Ground state of 16 particles with the Yukawa repulsion exp(−r)/r on a sphere under gravity

16 identical classical particles lie on the sphere ρ² + z² = 1, each with the energy U = 2(1 + z) (ρ is the distance from the z axis). Each of the 120 pairs adds v = exp(−r)/r, with r the straight-line distance. Enclose the lowest energy E₀ over all configurations.

Bounds are rounded outwards (lower ones down, upper ones up). Gaps come from the printed bounds.

The tangent in r² at r = 1.46 gives v ≥ 0.35471 − 0.091787r² (rounded outwards). All points lie in a ball of squared radius 1, so Σ_pairs r² ≤ 256, while U ≥ 0, and E₀ ≥ 19.0.

The best of 600 numerical descents (point group C4v), with its particles grouped by place on the meridian, and with distances and energies from the unrounded positions:
particles | ρ | z | azimuths φ (°) | nearest r | ΣU | Σv within
4 | 0.891 | 0.454 | 0 90 180 270 | 0.928 | 11.631 | 1.089
4 | 0.986 | −0.169 | 45 135 225 315 | 0.783 | 6.651 | 0.853
4 | 0.881 | −0.474 | 0 90 180 270 | 0.75 | 4.208 | 1.120
4 | 0.491 | −0.871 | 45 135 225 315 | 0.695 | 1.032 | 3.637
Pairs between rows add 3.915 (1 with 2), 3.055 (1 with 3), 1.927 (1 with 4), 5.465 (2 with 3), 4.108 (2 with 4), 6.610 (3 with 4). The total, verified and rounded up, gives E₀ ≤ 55.301.

Let K(x, x′) = Σ_m K_m(s, s′) cos m(φ − φ′), s being the place on the meridian. If each K_m is a positive semidefinite form in a few functions of s, then Σ_ij K, with i = j included, is a sum of squares. Subtracting it and sharing the one-body terms among the pairs gives E₀ ≥ 120 min [v − 2K(x, x′) + W(x) + W(x′)] with W = [U − K(x, x)]/15. With functions adapted to the trial configuration above, a semidefinite program picks K at sampled positions, and the minimum is then bounded rigorously on small cells that cover all positions. Its dual, the relaxed optimum, is a pair distribution that no configuration need have. The table gives its (uncertified) particle count and mean z in zones cut midway between the rows above. Gaps are relative to 16a|v′(a)| = 17.1, with a = 0.766 the median nearest distance.
functions for m = 0, 1, … | relaxed optimum | lower bound | gap | seconds
4 2 1 | 2.79 at 0.41, 2.3 at −0.11, 6.41 at −0.5, 4.5 at −0.83 | 48.93 | 37% | 5.7
6 3 2 2 | 2.46 at 0.45, 5.32 at −0.04, 1.72 at −0.64, 6.5 at −0.77 | 52.61 | 16% | 6.2
8 5 4 3 2 2 | 3.44 at 0.45, 4.3 at −0.09, 4.43 at −0.54, 3.83 at −0.85 | 54.845 | 2.7% | 8.2
10 8 7 5 5 3 3 2 1 | 4.61 at 0.38, 2.76 at −0.16, 4.59 at −0.47, 4.04 at −0.86 | 55.220 | 0.47% | 10
13 11 10 9 8 7 5 5 4 3 2 1 | 4.48 at 0.39, 3.09 at −0.15, 4.51 at −0.48, 3.92 at −0.86 | 55.237 | 0.37% | 25

A harmonic costs nothing on a thin ring where its own sum vanishes. On the trial's first row of 4, the unrounded angles give Σ_ij cos m(φ − φ′) = 0, 0, 0, 16, 0, 0, 0, 16, 0, 0, 0 for m = 1 to 11. Of the best kernel's gap of 0.064 (with shares from unrounded values), 35% is the trial's Σ_ij K, led by m = 0 (21%) and m = 4 (13%). Passing from sampled positions to whole cells loses 30%, and the rest is pairs above the minimum.

The number n of particles with z > cos(7π/16) ≈ 0.195 is 4 in the trial and 4.26 in the best kernel's relaxed optimum. Adding up the table's zones by their means would give 4.48, but the cut runs through a zone. Once n is fixed, pairs with two, one or no particles there can have separate minima. For n = 4 a new kernel gives 6 × 0.460448 + 48 × 0.460391 + 66 × 0.460315 ≥ 55.242. One more kernel is made for n = 0 to 3 together and one for n = 5 to 16 together (52 s in all), and each n takes the best bound from any kernel, the earlier ones included:
n | E, at least
0 | 55.248
1 | 55.246
2 | 55.244
3 to 4 | 55.242
5 | 55.244
6 | 55.250
7 | 55.257
8 | 55.264
9 | 55.271
10 | 55.278
11 | 55.285
12 | 55.292
13 | 55.299
14 to 16 | 55.306
Bounds above 55.301 rule out all but n = 0 to 13 for a ground state. In all, 55.242 ≤ E₀ ≤ 55.301, a gap of 0.35% against the tangent's 212%.